Error bounds on the quadrupole moment Θ_xx of divinyl ether

Divinyl ether, C₄H₆O, is the planar all-trans zigzag CH₂–CH–O–CH–CH₂, numbered 1 to 5 in that order. Its chain bonds lie in the yz plane at ±30° to +y, with the even atoms towards +z, and all its angles are 120°. Its bonds, and their symmetric copies, are C1–C2 = 1.34, C2–O3 = 1.36 and C–H = 1.09 Å. Ĥ is the Coulomb Hamiltonian of 6 π electrons (32 more are frozen) in 5 orbitals: π₁² π₂² π₃² of Hartree–Fock (RHF) in cc-pVDZ, and the 2 virtual π combinations closest to the STO-3G space. Its rounded integrals define a finite-basis problem, not the continuum one. Energies are in mEh, with totals counted from E(RHF) = −229.778 Eh. The Fock levels are π₁ −621 (70% on O3), π₂ −390, π₃ −320 (28% each on C1 and C5), π₄ 271 and π₅ 316 (26% each on C2 and C4). Percentages are uncertified weights of orbitals on atoms and, below, of vectors in excitations i → a of the RHF determinant (only the largest are listed).

ψ is the lowest of 28 ¹A₁ states (in C₂v), and A is the quadrupole moment Θ_xx, ½Σq(3x² − r²) over all charges q, about the centre of nuclear charge (in ea₀²). Operators are projected on these states. Atomic orbitals are the valence STO-3G functions, projected on the active orbitals and Löwdin-orthogonalized. Enclose ⟨A⟩ in ψ from the means E, a and standard deviations σ, Δ of Ĥ, A in trial states φ: the normalized Møller–Plesset wavefunctions through a given order. A sharp floor under the second level may be used. Bounds are rounded outwards. Widths are taken from the printed bounds; other table entries, intermediate steps and diagnostics use unrounded values.

As an exception, ratios quoted in the text come from the printed numbers. Bounds on sin θ and the margin after ± are rounded up, and the worst-case cos θ down.

The one-electron matrix of A has the rounded eigenvalues −0.64, 1.68, 1.71, 8.59, 8.67, and the nuclei and frozen electrons add −23.73. Filling the unrounded ones from either end with 3 pairs gives A₋ = −18.3 ≤ A ≤ A₊ = 14.3. Shell by shell, RHF gives −23.731 (nuclei and frozen electrons) − 2×0.181 (π₁) + 2×4.589 (π₂) + 2×4.980 (π₃) ≈ −4.96. The determinant's Δ² = 2×3.45² (π₃ → π₅) + 2×3.43² (π₂ → π₄) + 2×0.506² (π₁ → π₅) ≈ 6.9², and its σ² = 199² is 38% π₂ π₃ → π₄ π₅, 14% π₂² → π₄² and 12% π₃² → π₅². The second ¹A₁ level (22% π₃² → π₄²), rounded down, is β = 354. A verified Cholesky factorization of Ĥ − β plus a rank-one term proves that only ψ lies below it (this step needs the whole matrix, and is not timed below).

Write ψ = φ cos θ + χ sin θ, with χ ⊥ φ. Any admixture of levels above β adds to the spread of φ's energy, so (Temple, Eckart) tan θ ≤ σ/(β − E), which for order 1 is 88.39/(354 + 41.3): at worst, sin θ = 0.2183 and cos θ = 0.9758. If B ⪰ 0 has mean b in φ, Cauchy–Schwarz gives ⟨B⟩ ≥ ⟨ψ|B|φ⟩²/b ≥ (b cos θ − Δ sin θ)²/b for a positive bracket (Weinhold). Here a = −4.93 and Δ = 6.101. For B = A + 18.3 the bracket is 13.37×0.9758 − 6.101×0.2183 = 11.71, so ⟨A⟩ ≥ −18.3 + 11.71²/13.37 ≈ −8.1. For B = 14.3 − A the bracket is 19.23×0.9758 − 6.101×0.2183 = 17.43, so ⟨A⟩ ≤ 14.3 − 17.43²/19.23 ≈ −1. Without Δ, the bound a ± (A₊ − A₋) sin θ = −4.93 ± 7.12 is 2.2 times as wide.

The same steps for each trial state, with the milliseconds taken to find it, give:
φ | dimension | ms | E | σ | a | Δ | sin θ ≤ | lower | upper
RHF | 1 | <0.1 | 0.0 | 199 | −4.96 | 6.91 | 0.490 | −13.2 | 5.0
order 1 | 16 | 0.2 | −41.3 | 88.4 | −4.93 | 6.10 | 0.219 | −8.1 | −1.5
order 2 | 28 | 0.3 | −49.5 | 42.0 | −4.97 | 5.75 | 0.104 | −6.3 | −3.6
order 3 | 28 | 0.4 | −51.3 | 20.8 | −5.01 | 5.60 | 0.0512 | −5.7 | −4.3
order 4 | 28 | 0.4 | −51.7 | 10.3 | −5.04 | 5.53 | 0.0254 | −5.33 | −4.74
order 6 | 28 | 0.5 | −51.8 | 2.31 | −5.05 | 5.49 | 0.00569 | −5.12 | −4.98
order 8 | 28 | 0.6 | −51.8 | 0.413 | −5.055 | 5.48 | 0.00102 | −5.066 | −5.043

The RHF value, −4.9561, is first excluded by order 6, and order 8 proves that correlation in this space lowers ⟨A⟩ by 0.086 to 0.110 ea₀². ⟨A⟩ is negative, as order 1 is the first to prove. The width at order 8 is 23% of 0.0989, the distance from RHF's −4.9561 to the uncertified true −5.0550.

Diagonalization (uncertified) gives E₀ = −51.76 and ⟨A⟩ = −5.0550, and locates the slack. For some of the trial states, the table compares the bound on sin θ that an exact E₀ would allow with the true value, and then shows what the error χ is made of and how much it changes ⟨A⟩:
φ | E − E₀ | Eckart's √((E − E₀)/(β − E₀)) | true sin θ | χ | unsigned cosine of χ and (A − a)φ | linear term, sin 2θ ⟨χ, Aφ⟩ | ⟨A⟩ − a
order 1 | 10 | 0.17 | 0.12 | 88% doubles | 0.10 | −0.15 | −0.12
order 2 | 2.2 | 0.075 | 0.055 | 75% doubles | 0.14 | −0.088 | −0.081
order 3 | 0.48 | 0.035 | 0.025 | 61% doubles | 0.16 | −0.043 | −0.042
order 4 | 0.10 | 0.016 | 0.011 | 46% doubles | 0.17 | −0.020 | −0.020
order 6 | 0.0042 | 0.0033 | 0.0019 | 73% quadruples | 0.16 | −0.0034 | −0.0034

At order 2, the bound on sin θ is 1.9 times the truth: it allows for an error only 406 above E₀, while the root-mean-square excitation is 770. For order 2, (A − a)φ is 96% singles and χ mainly doubles, and taking the two as parallel overstates the linear term 7.1-fold.

With order 8's sin θ ≤ 0.00102, other observables are bounded too:
observable | range | RHF | a | Δ | lower | upper
C4–C5 π bond order, ½(u†v + v†u) summed over spin, for their atomic p_x orbitals u and v, averaged over its C₂v images | [−1, 1] | 0.9518 | 0.8885 | 0.265 | 0.8879 | 0.8891
double occupancy of O3, n↑n↓ in its atomic π orbital | [0, 1] | 0.8305 | 0.8285 | 0.377 | 0.8277 | 0.8293

Varying C1–C2, with new orbitals, order 8 gives:
C1–C2 | β − E | σ | sin θ ≤ | range | a | Δ | lower | upper
1.20 Å | 514 | 0.268 | 0.000521 | [−15.7, 13.6] | −4.227 | 5.08 | −4.233 | −4.221
1.34 Å | 406 | 0.413 | 0.00102 | [−18.3, 14.3] | −5.055 | 5.48 | −5.066 | −5.043
1.50 Å | 295 | 0.615 | 0.00209 | [−21.6, 15.1] | −6.023 | 5.89 | −6.048 | −5.998
1.60 Å | 240 | 0.755 | 0.00314 | [−23.9, 15.6] | −6.662 | 6.11 | −6.701 | −6.623

So ⟨A⟩ falls at each step from 1.20 Å to 1.60 Å.